Closed-form bounds for a C₂₀H₁₄ non-Kekulé diradical with four hexagons in the Hubbard model

The molecule is C₂₀H₁₄, with the SMILES [CH2]c1cccc2cc3cc4cccc([CH2])c4cc3cc12. Its 20 carbons, numbered in that order, have one π orbital each, and the 23 bonds are 1–2–…–15, 16–17–18–19–20, 2–20, 6–20, 8–18, 10–16 and 14–16. The Hamiltonian is H = −t Σ hᵢⱼ + U Σ nᵢ↑nᵢ↓, where hᵢⱼ = Σσ (c†ᵢσ cⱼσ + h.c.) hops along a bond. Here t = 1 and U = 12, so energies are in units of t.

We bracket E₀, the lowest energy of this finite lattice model with 20 π electrons, from the bond graph and its spectrum. Working figures are rounded, while bounds come from interval arithmetic.

Bounds are rounded outwards (lower ones down, upper ones up), and working figures to the nearest. Gaps and percentages come from the printed bounds, and a percentage after “at least” is rounded down.

The graph is bipartite, with the 11 atoms 1, 3, 5, 7, 9, 11, 13, 15, 16, 18 and 20 on one sublattice and nine on the other, so by Lieb's theorem the ground state has spin 1. Its adjacency matrix A has two zero eigenvalues, and the others are ±x, where y = x² solves y⁹ − 23y⁸ + 219y⁷ − 1129y⁶ + 3462y⁵ − 6520y⁴ + 7482y³ − 4968y² + 1676y − 200 = 0. So x = 2.4929, 2.2638, 1.8603, 1.5248, 1.4142, 1.2793, 1 (twice) and 0.4883. Dropping the repulsion gives E₀ ≥ −2Σx ≥ −26.648.

At half filling the repulsion equals 6Σ(nᵢ − 1)². Give each atom all of its repulsion and half of each hop. Its d neighbours act as one orbital with hopping √d/2, so that star's lowest energy is 3 − √(9 + d). With two of degree 1, 10 of degree 2 and eight of degree 3, E₀ ≥ −2×0.1623 − 10×0.3167 − 8×0.4642 = −7.2052.

Langer and Mattis's bound splits H − 60 by spin, into two copies of Tσ + 3Σsᵢ(nᵢσ − ½), where Tσ is one spin's hopping and sᵢ = 2nᵢ,−σ − 1 = ±1 is conserved. With s the diagonal matrix of those signs, each is at least −½tr√(A² + 9 − 3(As + sA)). Changing sign on one sublattice reverses only the last term, so by concavity it can be dropped:
E₀ ≥ 60 − tr√(A² + 9) ≈ 60 − 2(3.9006 + 3.7583 + 3.5300 + 3.3653 + 3.3166 + 3.2614 + 2×3.1623 + 3.0395) − 2×3 = −6.9926, and the certified bound is E₀ ≥ −6.993.

For upper bounds, let the two spins fill the negative levels of −A with opposite staggered potentials ±Δ. At Δ = 5.8, with ω = √(x² + Δ²), each eigenvalue ±x contributes −x²/ω to the hopping energy and Δ/ω to the total staggered moment.

x | eigenvalues | ω | x²/ω | Δ/ω
2.4929 | 2 | 6.313 | 0.984 | 0.919
2.2638 | 2 | 6.226 | 0.823 | 0.932
1.8603 | 2 | 6.091 | 0.568 | 0.952
1.5248 | 2 | 5.997 | 0.388 | 0.967
1.4142 | 2 | 5.970 | 0.335 | 0.972
1.2793 | 2 | 5.939 | 0.276 | 0.977
1.0000 | 4 | 5.886 | 0.170 | 0.985
0.4883 | 2 | 5.821 | 0.041 | 0.996
0.0000 | 2 | 5.800 | 0.000 | 1.000

The hopping energy is −7.510, and the moment per atom is m = 0.9685. Each atom's double occupancy is (1 − mᵢ²)/4, and uneven moments only lower the total, so this spin-density wave's repulsion is at most 60(1 − m²) ≈ 3.720, and E₀ ≤ −3.790. A self-consistent unrestricted determinant reaches −3.794, with |n↑ − n↓| = 0.99 (1, 15), 0.97 (3, 4, 5, 7, 9, 11, 12, 13, 17, 19) and 0.96 (2, 6, 8, 10, 14, 16, 18, 20) on the atoms in brackets.

A product of singlets puts the six-electron ground state on the hexagons {2, 3, 4, 5, 6, 20} and {8, 9, 10, 16, 17, 18} (at most −1.3998 each) and the two-electron one on 12–13 and 14–15 (6 − √40 = −0.3246 each), and leaves one electron on each of atoms 1, 7, 11 and 19. The other nine bonds average to zero, so E₀ ≤ −3.448.

With the unrestricted determinant, −6.993 ≤ E₀ ≤ −3.794, a gap of 84% of that state's binding energy from separate atoms. A matrix-product state of bond dimension 200 reaches −4.887, so at least 34% of that gap is on the upper side. Redoing the closed-form constructions at other U gives:

U | E₀ ≥ | ≤ spin-density wave | ≤ product of singlets | gap to the best of these
0.5 | −24.515 | −24.175 | −18.081 | 1.4%
1 | −22.610 | −21.725 | −16.325 | 4.1%
2 | −19.401 | −17.009 | −13.290 | 14%
4 | −14.787 | −10.489 | −8.994 | 41%
8 | −9.636 | −5.607 | −5.040 | 72%
16 | −5.440 | −2.856 | −2.613 | 90%